A moment bootstrap for the extended Hubbard model on the square lattice at n = 4/5

Spin-½ electrons move on an infinite two-dimensional lattice. The bond vectors, in the lattice basis, are (1,0), (0,1). Each site has four bonds.

  H = Σ_bonds [−t T_ij + V n_i n_j] + Σ_sites U d_i,

with T_ij = Σ_σ (c†_iσ c_jσ + h.c.), n_i = n_i↑ + n_i↓ and d_i = n_i↑ n_i↓. Here t = 1, V = 2 and U = 3. There are n = 4/5 electrons per site, and e is the ground-state energy per site. Which families of operators raise the lower bound on e most?

Bounds on e are rounded outwards (lower ones down, upper ones up). Gaps and percentages come from the rounded bounds.

For any operators O_a, the matrix ⟨O_a† O_b⟩ is positive semidefinite. The expectation values (moments) of a ground state averaged over the symmetries of H obey this. So the least energy of all symmetric moments that do, and that have the given density, is a lower bound, which a sum of squares certifies. Sites are named by position, so 10 is the site at (1,0). The equation of motion
  [c↑(11), H] = −[c↑(01) + c↑(10) + c↑(12) + c↑(21)] + 3 n↓(11) c↑(11) + 2 [n(01) + n(10) + n(12) + n(21)] c↑(11)
suggests which O to try.

Positive density matrices on single bonds, kept throughout, give e ≥ −1.6645. At that optimum the amplitudes g = ⟨c†_i↑ c_j↑⟩ around a site have Σg² = 4 × 0.3863² ≈ 0.597, above Pauli's limit ⟨n↑⟩(1 − ⟨n↑⟩) = 0.400 × 0.600 ≈ 0.240. Operators are taken from windows: those of radius 0 to 2, counted in bonds, around the sites 00 01 02 10 11 hold 5, 14 and 27 sites. Taking as O every c_i and c†_i in the largest window gives −0.7003. That optimum has Σg² = 4 × 0.206² ≈ 0.170. The site is empty, spin up, spin down or doubly occupied with probabilities 0.4903, 0.1097, 0.1097 and 0.2903, for which Cauchy–Schwarz allows 0.1097(√0.4903 + √0.2903)² ≈ 0.168, so no state has these moments. Adding b_iσ = (2n_i,−σ − 1)c_iσ gives −0.4586. With windows of radius 0, 1 and 2 this bound is −0.7745, −0.4868 and −0.4586.

Upper bounds come from trial states. Uncorrelated sites, filled at random so as to minimize just the on-site terms, have energy 2.56. A Hartree–Fock state in a doubled cell (local spins up to 0.20, a net spin of 0.10 per site, densities that differ by up to 1.41 on equivalent sites) gives e ≤ 0.4618. Separate strips holding 7/8 of the bonds, in matrix-product states of bond dimension 50, give e ≤ 0.7874. A gap is the distance from a lower bound to 0.4618, relative to the energy 2.56 − 0.4618 = 2.0982 gained over the uncorrelated sites.

Each round now tries every remaining family and keeps the best. One-site operators fill the window of radius 2, and the others that of radius 1, which has 19 bonds. Here a pair i, j is a bond; a triple i, j, k is any three connected sites; l is two bonds from i; ñ_i = n_i − 1; S is the spin. Adjoints and all spin components are included. The 4-site ρ is the density matrix of the sites 00 01 10 11. A ground state also has ⟨[H, O]⟩ = 0, which is tried for number-conserving O of low degree whose equation needs no new moments. Trials above a size limit were skipped. Each entry is the rise of the rounded lower bound, in percent of the distance 0.9204 from −0.4586 to the upper bound, and 0 stands for anything under 0.05.
family | new moments at first | round 1 | round 2 | round 3 | round 4 | round 5 | round 6
{n_i, n_i², S_i, c†_i c_j} | 194 | 18.8 | 0 | 0.3 | 0.3 | 0.4 | 0.5
{c_i c_i, c_i c_j} | 72 | 2.9 | 0.1 | 0 | 0 | 0 | 0
ñ_i c_j | 133 | 57.8 | kept | kept | kept | kept | kept
S_i c_j | 181 | 5.4 | 5.7 | 4.1 | kept | kept | kept
c†_i c_j c_j | 133 | 2.5 | 5.0 | 2.7 | 3.8 | kept | kept
S_i b_j | 181 | 4.4 | 0.6 | 1.2 | 3.4 | 1.6 | kept
c_i c_j c_k | 408 | 0 | 0 | 0 | 0 | 0 | not tried
c†_i c_l | 157 | 0 | 0 | 0 | 0 | 0 | 0
S_i c_l | 378 | 1.1 | 0.4 | 1.0 | 0.8 | not tried | not tried
S_i S_l | 113 | 0 | 0 | 0 | 0 | 0 | 0
4-site ρ | 162 | 38.1 | 7.9 | kept | kept | kept | kept
⟨[H, O]⟩ = 0 | 0 | no equations | no equations | no equations | no equations | 0.2 | 0.3
Once S_i c_j is in, the gain from S_i b_j grows from 1.2% to 3.4%. Most of what 4-site ρ offered in round 1 is also supplied by ñ_i c_j. Most of what {n_i, n_i², S_i, c†_i c_j} offered in round 1 is also supplied by ñ_i c_j.

In the ladder each row adds to those above it. The last columns are some uncertified means at one optimum. Sums and limits use their unrounded values.
added | moments | largest matrix | seconds for this solve alone | lower bound | gap | d_i | T_ij | n_i n_j | S_i·S_j | Σg² | its Cauchy–Schwarz limit
bonds only | 10 | 4 | <0.1 | −1.6645 | 101% | 0.195 | 1.545 | 0.211 | −0.158 | 0.597 | 0.235
c_i | 27 | 27 | <0.1 | −0.7003 | 55% | 0.290 | 0.824 | 0.019 | −0.015 | 0.170 | 0.168
b_i | 61 | 54 | 0.1 | −0.4586 | 44% | 0.278 | 0.734 | 0.044 | −0.033 | 0.135 | 0.181
ñ_i c_j | 194 | 92 | 0.4 | 0.0736 | 19% | 0.255 | 0.596 | 0.125 | −0.028 | 0.089 | 0.202
4-site ρ | 346 | 92 | 0.8 | 0.1466 | 15% | 0.248 | 0.587 | 0.144 | −0.038 | 0.086 | 0.207
S_i c_j | 588 | 130 | 2 | 0.1844 | 13% | 0.248 | 0.573 | 0.146 | −0.035 | 0.082 | 0.207
c†_i c_j c_j | 855 | 168 | 4 | 0.2192 | 12% | 0.251 | 0.562 | 0.147 | −0.037 | 0.079 | 0.205
S_i b_j | 1312 | 206 | 11 | 0.2339 | 11% | 0.249 | 0.563 | 0.154 | −0.039 | 0.079 | 0.207
{n_i, n_i², S_i, c†_i c_j} | 1486 | 206 | 13 | 0.2381 | 11% | 0.255 | 0.564 | 0.151 | −0.040 | 0.080 | 0.202
A spin with four neighbours has Σ_j S_i·S_j ≥ −1.5. In the row 'bonds only', a site holds a spin with probability 0.410, which allows −0.615, yet the sum is −0.632. The later rows respect this to 0.01.

From the bound 0.2381 after round 6, leaving out ñ_i c_j costs 0.2541; c_i costs 0.2363; S_i c_j costs 0.0549; b_i costs 0.0462; 4-site ρ costs 0.0315; c†_i c_j c_j costs 0.0225; S_i b_j costs 0.0153; {n_i, n_i², S_i, c†_i c_j} costs 0.0042.

The gap 0.2237 of the best bound splits among the terms of H by the difference of their uncertified means:
term | coefficient per site | mean in the bound | in the best trial state | part of the gap
d_i | 3 | 0.2547 | 0.2627 | 0.024
T_ij | −2 | 0.5642 | 0.4126 | 0.303
n_i n_j | 4 | 0.1506 | 0.1248 | −0.103

Result: 0.2381 ≤ e ≤ 0.4618, a gap of 11%.